The hyperfine ground state of an organic radical with 9 nuclei

A spin 1/2, S₁, has H = Σ A S₁·I (model values, MHz) with 1 × ¹³C (I = 1/2, A = 50), 1 × ¹H (I = 1/2, A = 10), 6 × ²H (I = 1, A = 2) and 1 × ¹⁹F (I = 1/2, A = −30). Bound the lowest energy E₀.

Bounds are rounded outwards (lower ones down, upper ones up), term by term in the sums for δ. Errors come from the printed bounds.

E₀ is at least the sum of the minima of H's parts, and for spins a ≤ b a dot product lies between −a(b+1) and ab. Nucleus by nucleus, E₀ ≥ −50×(1/2)×(1/2 + 1) − 10×(1/2)×(1/2 + 1) − 6×2×(1/2)×(1 + 1) − 30×(1/2)×(1/2) = −64.5.

Call the groups' total spins S₂ to S₅. A star of bonds has no sign problem, so by Perron–Frobenius the ground state has each at its largest size, K = 1/2 for S₂, 1/2 for S₃, 6×1 = 6 for S₄ and 1/2 for S₅. Lieb–Mattis gives its total spin, S = |1/2 + 1/2 + 6 − 1/2 − 1/2| = 6. The collinear state gives E₀ ≤ −(1/2)×(50×1/2 + 10×1/2 + 2×6 + 30×1/2) = −28.5, and group by group E₀ ≥ −50×(1/2)×(1/2 + 1) − 10×(1/2)×(1/2 + 1) − 2×(1/2)×(6 + 1) − 30×(1/2)×(1/2) = −59.5.

Slice the couplings into nested layers, each with one coupling to a sum of spins S(…):
  40 S₁·S₂ ≥ −40×(1/2)×(1/2 + 1) = −30
  8 S₁·S(2,3) ≥ −8×(1/2)×(1 + 1) = −8
  2 S₁·S(2,3,4) ≥ −2×(1/2)×(7 + 1) = −8
  −30 S₁·S₅ ≥ −30×(1/2)×(1/2) = −7.5
So E₀ ≥ −53.5.

The negative couplings give at least −7.5, and the positive ones can be treated better. For spin 1/2 and A > 0 the ground state has every group up and the central spin down, mixed with single flip-flops. Its energy is −ΣAK/2 − δ, where the secular equation reads δ = Σ A²K/(2ΣAK + 2δ − A). Here 2ΣAK = 84 and A²K = 50²×1/2 = 1250, 10²×1/2 = 50, 2²×6 = 24. The right side falls with δ, so upper and lower bounds alternate, starting from half the largest A:
  δ ≤ 25 gives δ ≥ 1250/84 + 50/124 + 24/132 ≥ 14.88 + 0.4 + 0.18 = 15.46
  δ ≥ 15.46 gives δ ≤ 1250/64.92 + 50/104.92 + 24/112.92 ≤ 19.26 + 0.48 + 0.22 = 19.96
  δ ≤ 19.96 gives δ ≥ 1250/73.92 + 50/113.92 + 24/121.92 ≥ 16.91 + 0.438 + 0.196 = 17.544
  δ ≥ 17.544 gives δ ≤ 1250/69.088 + 50/109.088 + 24/117.088 ≤ 18.093 + 0.459 + 0.205 = 18.757
So E₀ ≥ −7.5 − (84/4 + 18.757) = −47.257.

From above, couple spins of sizes a and b to c (a ⊗ b → c), step by step. In a coupled state Sᵢ acts as gᵢS(X) (projection theorem), with g = 1 at first. Joining X to Y adds the energy G times the product S(X)·S(Y), where G = Σ A gᵢgⱼ over the bonds between them:
  Align S(1,5) to 1: g = 1/2, inner bonds −30×0.25 = −7.5.
  Align S(3,4) to 13/2: g = 1/13 for spin 1/2 and 12/13 for spin 6.
  S(1,5) with S₂, 1 ⊗ 1/2 → 1/2: product (0.75 − 2 − 0.75)/2 = −1, G = 50×(1/2) = 25, energy −25; g scales by (2 − 1)/0.75 = 4/3 and −1/3.
  S(1,2,5) with S(3,4), 1/2 ⊗ 13/2 → 6: product (42 − 0.75 − 48.75)/2 = −3.75, G = 10×(1/13)×(2/3) + 2×(2/3)×(12/13) = 68/39, energy −85/13.
So E₀ ≤ −7.5 − 25 − 85/13 = −1015/26, with S = 6.

Diagonalizing 11 states certifies −44.041 ≤ E₀ ≤ −44.040 MHz. Measured from the upper end, and relative to the 15.54 that it gains below the collinear state, the errors are 132% for nuclei, 99.5% for groups, 61% for layers, 21% for δ and 32% for the coupled state. At total Sᶻ = 6, ⟨Sᶻ⟩ ≈ −0.215 for S₁, 0.207 for S₂, 0.425 for S₃, 5.960 for S₄ and −0.377 for S₅.